Quantum bond vibrations in a C₁₈H₁₂²⁻ skeleton with one five-membered ring, two six-membered rings and one eight-membered ring

In a Su–Schrieffer–Heeger model without Coulomb terms, 20 π electrons in all, each of spin ½, move on 18 carbon atoms, bonded along 1–2–3–4–5–6–7–8–9–10–11–3, 1–14–13–12–10, 6–11, 7–18–17–16–15–8. The one-electron matrix h has −t on each of the 21 bonds, and each t is the coordinate of its own untruncated oscillator, with the potential (t − 1)²/κ and the quantum ω. In units of an unstrained bond's hopping, κ = 0.4 and ω = 0.1. Enclose the ground energy E, counted from the free oscillators' zero-point energy.

Bounds are rounded outwards (lower ones down, upper ones up), and both terms of a bond's energy are rounded so as to lower it. The tables' gaps come from the printed numbers.

At t = 1, det(x + h) = x¹⁸ − 21x¹⁶ + 180x¹⁴ − 2x¹³ − 820x¹² + 26x¹¹ + 2160x¹⁰ − 130x⁹ − 3341x⁸ + 314x⁷ + 2927x⁶ − 378x⁵ − 1305x⁴ + 210x³ + 224x² − 40x − 4. The occupied Hückel levels are −2.527, −2.065, −1.804, −1.622, −1.292, −1.168, −0.944, −0.564, −0.290, 0.073, which before rounding give −24.407. A Lewis structure that doubles 1–14, 2–3, 4–5, 6–11, 7–18, 8–15, 9–10, 12–13, at t = 1.4, gives E ≤ −8·2.4 = −19.2.

At any geometry the electrons' energy is at least −tr|X| + 2μ, with X = h − μ, and tr|X| ≤ tr(A + XA⁻¹X)/2 for every matrix A > 0. That is quadratic in the t's, so H lies above a set of softened harmonic oscillators. For μ = 0 and a diagonal A, each atom adds −A/2. A bond gains −ct², with c the mean of 1/A on its two atoms, and its ground energy is −c/(1 − κc) + (ω/2)(√(1 − κc) − 1).
A = 1.9, as in McClelland's bound, gives E ≥ −18·0.95 − 21(0.6667 + 0.0056) = −31.2183. Better, take A = 1.8 on the twelve atoms with two bonds and 2.2 on the six atoms with three bonds:
eight bonds of type 2–2: c = 5/9, 1 − κc = 7/9, energy −0.7143 − 0.006
eight bonds of type 2–3: c = 50/99, 1 − κc = 79/99, energy −0.633 − 0.0054
five bonds of type 3–3: c = 5/11, 1 − κc = 9/11, energy −0.5556 − 0.0048
So E ≥ −(12·1.8 + 6·2.2)/2 − 8·0.7203 − 8·0.6384 − 5·0.5604 = −31.0716.

From above, relaxing the bonds to t = 1 + κp, with p the bond order, moves the levels to −3.08, −2.55, −2.24, −2.02, −1.59, −1.44, −1.19, −0.71, −0.37, 0.07, at an elastic cost of 2.911. From the unrounded levels, that determinant gives E ≤ −27.310, and mixing in states with one phonon and one electron–hole pair gives E ≤ −27.358 (20 ms). The unrounded levels' HOMO–LUMO gap goes from 0.525 to 0.717. The tables give upper minus lower bound relative to the upper bound's gain over Hückel, here 2.951. The choice A = |X|, with μ at the Fermi level, makes the inequality exact at one geometry. At the relaxed one its diagonal is 1.65, 1.55, 1.95, 1.65, 1.65, 1.94, 1.92, 1.98, 1.55, 1.95, 1.89, 1.54, 1.65, 1.58, 1.62, 1.69, 1.67, 1.64. The first two rows are worked above, and each later bound is a separate certificate with a full matrix A.
A | E ≥ | gap
a number | −31.2183 | 131%
by number of bonds | −31.0716 | 126%
|X| with every t ≈ 1.23 | −27.558 | 6.8%
|X| at the relaxed geometry | −27.512 | 5.2%
optimized (60 ms) | −27.508 | 5.1%

At the relaxed geometry the comparison potential touches the true one and is convex, so for classical nuclei that geometry is the global minimum (to 10⁻⁶ in energy). The optimized A leaves frequencies of 0.67 to 0.90 times ω. Against the determinant it loses 0.198, 2.0% of that in the potential's minimum and 98.0% in zero-point energy, while the phonon admixture gains 0.048. Uncertified:
bonds | Hückel p | relaxed t | mean t in the lower bound
1–2 | 0.74 | 1.30 | 1.30
1–14, 8–9 | 0.54 | 1.21 | 1.21
2–3, 10–11 | 0.43 | 1.16 | 1.17
3–4 | 0.59 | 1.24 | 1.23
3–11 | 0.54 | 1.22 | 1.22
4–5 | 0.67 | 1.27 | 1.27
5–6 | 0.57 | 1.23 | 1.23
6–7 | 0.47 | 1.18 | 1.18
6–11 | 0.53 | 1.21 | 1.21
7–8 | 0.52 | 1.21 | 1.21
7–18 | 0.59 | 1.23 | 1.23
8–15 | 0.56 | 1.22 | 1.22
9–10, 13–14 | 0.65 | 1.27 | 1.26
10–12 | 0.52 | 1.20 | 1.20
12–13 | 0.63 | 1.25 | 1.25
15–16 | 0.71 | 1.29 | 1.29
16–17 | 0.62 | 1.24 | 1.24
17–18 | 0.70 | 1.28 | 1.28

one change | range of relaxed t | E ≥, relaxed A | E ≥, optimized A | E ≤ | gap
ω = 0.03 | as above | −27.371 | −27.371 | −27.325 | 1.6%
ω = 0.3 | as above | −27.914 | −27.880 | −27.439 | 15%
ω = 0.5 | as above | −28.316 | −28.232 | −27.506 | 23%
ω = 1 | as above | −29.321 | −29.053 | −27.636 | 44%
κ = 0.1 | 1.04 to 1.07 | −25.187 | −25.187 | −25.145 | 5.7%
κ = 0.2 | 1.08 to 1.15 | −25.964 | −25.963 | −25.883 | 5.4%
κ = 0.3 | 1.12 to 1.23 | −26.739 | −26.736 | −26.621 | 5.2%
κ = 1.2 | 1.42 to 1.98 | unstable | −33.651 | −33.261 | 4.4%
κ = 1.5 | 1.50 to 2.25 | unstable | −35.971 | −35.481 | 4.4%